Delsarte–Yudin and Cohn–Woo three-point bounds for 27 particles on the sphere S¹³ with the Coulomb repulsion 1/r

N = 27 classical particles lie on the unit sphere in ℝ¹⁴, and r is the chord between two. The energy E sums 1/r over all 351 pairs, and E₀ is its minimum.

Bounds are rounded outwards (lower ones down, upper ones up). The percentages that pairs and triples leave or close come from the printed bounds.

With t = x·y = 1 − r²/2, a pair has f(t) = 1/(2 − 2t)^(1/2). The zonal polynomials of S¹³ are P₁ = t, P₂ = (14t² − 1)/13, P₃ = (16t³ − 3t)/13, P₄ = (96t⁴ − 32t² + 1)/65, … By the addition theorem, each structure factor S_k = 1 + (2/27) Σ_pairs P_k(t) is a sum of squares. For h = Σ c_k P_k,
E = 364.5 c₀ − 13.5 h(1) + Σ_pairs (f − h) + 13.5 Σ_(k≥1) c_k S_k,
so E₀ ≥ 364.5 c₀ − 13.5 h(1) if h ≤ f and c₁, c₂, … ≥ 0.

Where should h touch f? The uniform moments are ⟨t^j⟩ = 0, 1/14, 0, … If S₁ to S_m vanished, a particle's 26 partners would have Σ t^j = 27⟨t^j⟩ − 1 = −1, 13/14, −1, … up to j = m. Rule m, the Gauss or Radau quadrature for these sums, puts w partners at each root t of a polynomial. As f's derivatives are nonnegative, its Hermite interpolant there is an h ≤ f. Each has c_k ≥ 0, and proves E₀ ≥ 13.5 Σ w f. The last column is the rule's own 1 + Σ w P_(m+1)(t), which no real configuration can make negative. All entries are calculated from the unrounded t and w.
m | polynomial | t (w) | f(t) | lower bound | S_(m+1)
1 | 26t + 1 | −1/26 (26) | 0.6939 | 243.55 | −0.96
2 | (t + 1)(350t + 1) | −1 (0.93), −0.003 (25.07) | 0.5000, 0.7061 | 245.2576 | 0.088
At m = 3, 168t² + 182t + 1 has a root outside (−1, 1). Rule 2 has S₄ = 2.3, S₅ = 0.066, S₆ = 1.8, S₇ = 0.074, S₈ = 2.0, and nothing negative up to k = 14, so by duality those degrees add nothing.

For an explicit h of degree 2, round the nodes to −1, 0, 0 (doubled where h is tangent). Calculated unrounded and shown to 6 decimals, f's divided differences are
order 0: 0.5, 0.707107, 0.707107
order 1: 0.207107, 0.353553
order 2: 0.146447
h = 0.5 + 0.207107(t + 1) + 0.146447(t + 1)t
= 0.707107 + 0.353553t + 0.146447t²
= 0.717567 + 0.353553 P₁ + 0.135986 P₂.
Here f − h = (t + 1)t² f⁽³⁾(ξ)/6 ≥ 0, h(1) = 1.20711 and E₀ ≥ 245.257.

Could real particles follow rule 2? Call its shells A, B. The polynomials ℓ_a = Σ ℓ_ak P_k that are 1 on shell a and 0 on the others are −0.0029 − 1.0029 P₁, 1.0029 + 1.0029 P₁. Sums of their products would be uniform averages, so a pair in shell c, at t, would carry 27 Σ ℓ_ak ℓ_bk P_k(t)/n_k − ℓ_a(1)δ_bc − ℓ_b(1)δ_ac triangles with the other sides a and b, where n_k = 1, 14 counts harmonics. The table uses the unrounded t and ℓ.
ab on c | Gram determinant | count
AA on A | −4 | 0.072
AB on A | −1.006 | −0.144
BB on A | −3×10⁻⁵ | 25.215
AA on B | −1.006 | −0.005
AB on B | −3×10⁻⁵ | 0.934
BB on B | 1 | 23.138
The count is negative for AB on A and AA on B. The count is positive, although a negative determinant forbids the triangle, for AA on A, BB on A and AB on B.

For three distinct particles x, y, z let u = x·y, v = x·z, p = y·z − uv and q = (1 − u²)(1 − v²). The zonal polynomials of the azimuths about x become Q₀ = 1, Q₁ = p, Q₂ = (13p² − q)/12, Q₃ = (5p³ − pq)/4, Q₄ = (85p⁴ − 30p²q + q²)/56, Q₅ = (323p⁵ − 170p³q + 15pq²)/168, … Averaged over triples, M_k[i, j] = 25⟨u^i v^j Q_k⟩ + ⟨u^(i+j) (1 − u²)^k⟩ is positive semidefinite, by the same addition theorem, and the Gram determinant requires q ≥ p². A semidefinite program adds this up to total degree D, and interval arithmetic verifies its bound.
D | moments | nearest shells t (w) with w > 0.06, uncertified | lower bound | seconds
4 | 10 | −1 (0.9), −0.01 (10.3), 0.01 (14.8) | 245.2662 | 0.09
6 | 22 | −0.99 (1), −0.04 (1.5), −2×10⁻⁵ (23.5) | 245.2792 | 0.3
8 | 40 | −1 (0.7), −0.98 (0.2), −0.4 (0.1), −0.001 (24.9) | 245.2934 | 0.7
10 | 66 | −1 (0.9), −0.27 (0.3), 0 (24.8) | 245.2942 | 1.3
12 | 101 | −1 (0.9), −0.27 (0.3), 0 (24.8) | no gain | 1.9
14 | 146 | −1 (0.9), −0.27 (0.3), 0 (24.8) | no gain | 6.0

The best of 1000 numerical descents has, numerically, 2 kinds of site (24 + 3). Its pairs lie at t = −1 (×12), −1/2 (×3), 0 (×336), where f = 0.5000, 0.5774, 0.7071. Its verified energy gives 245.2942 ≤ E₀ ≤ 245.3200. Random positions average 256.07, so the correlation energy (the amount that the upper bound saves) is 10.75. Pairs alone leave 0.58% of the correlation energy. Triples close 13.8% of that at D = 4, 34.6% at D = 6, 57.4% at D = 8, 58.7% at D = 10, 58.7% at D = 12 and 58.7% at D = 14, leaving 0.24%.

At D = 8 the gain over pairs (uncertified) falls to 14% without M₁ and 11% without M₂. It stays above 95% without any one of q ≥ p², M₀, M₃ and M₄. At D = 14, S₁ to S₄ are 0, 0.0077, 0.10, 2.3 in the relaxed optimum (where 0 means under 10⁻⁴) and 0, 0.017, 0.10, 2.3 in the trial. On the trial, the certificate's slack comes from M₂ (90%) and smaller terms (10%). No pair's slack can exceed the gap, so interval bounds on it show that a ground state has every r ≥ 0.92.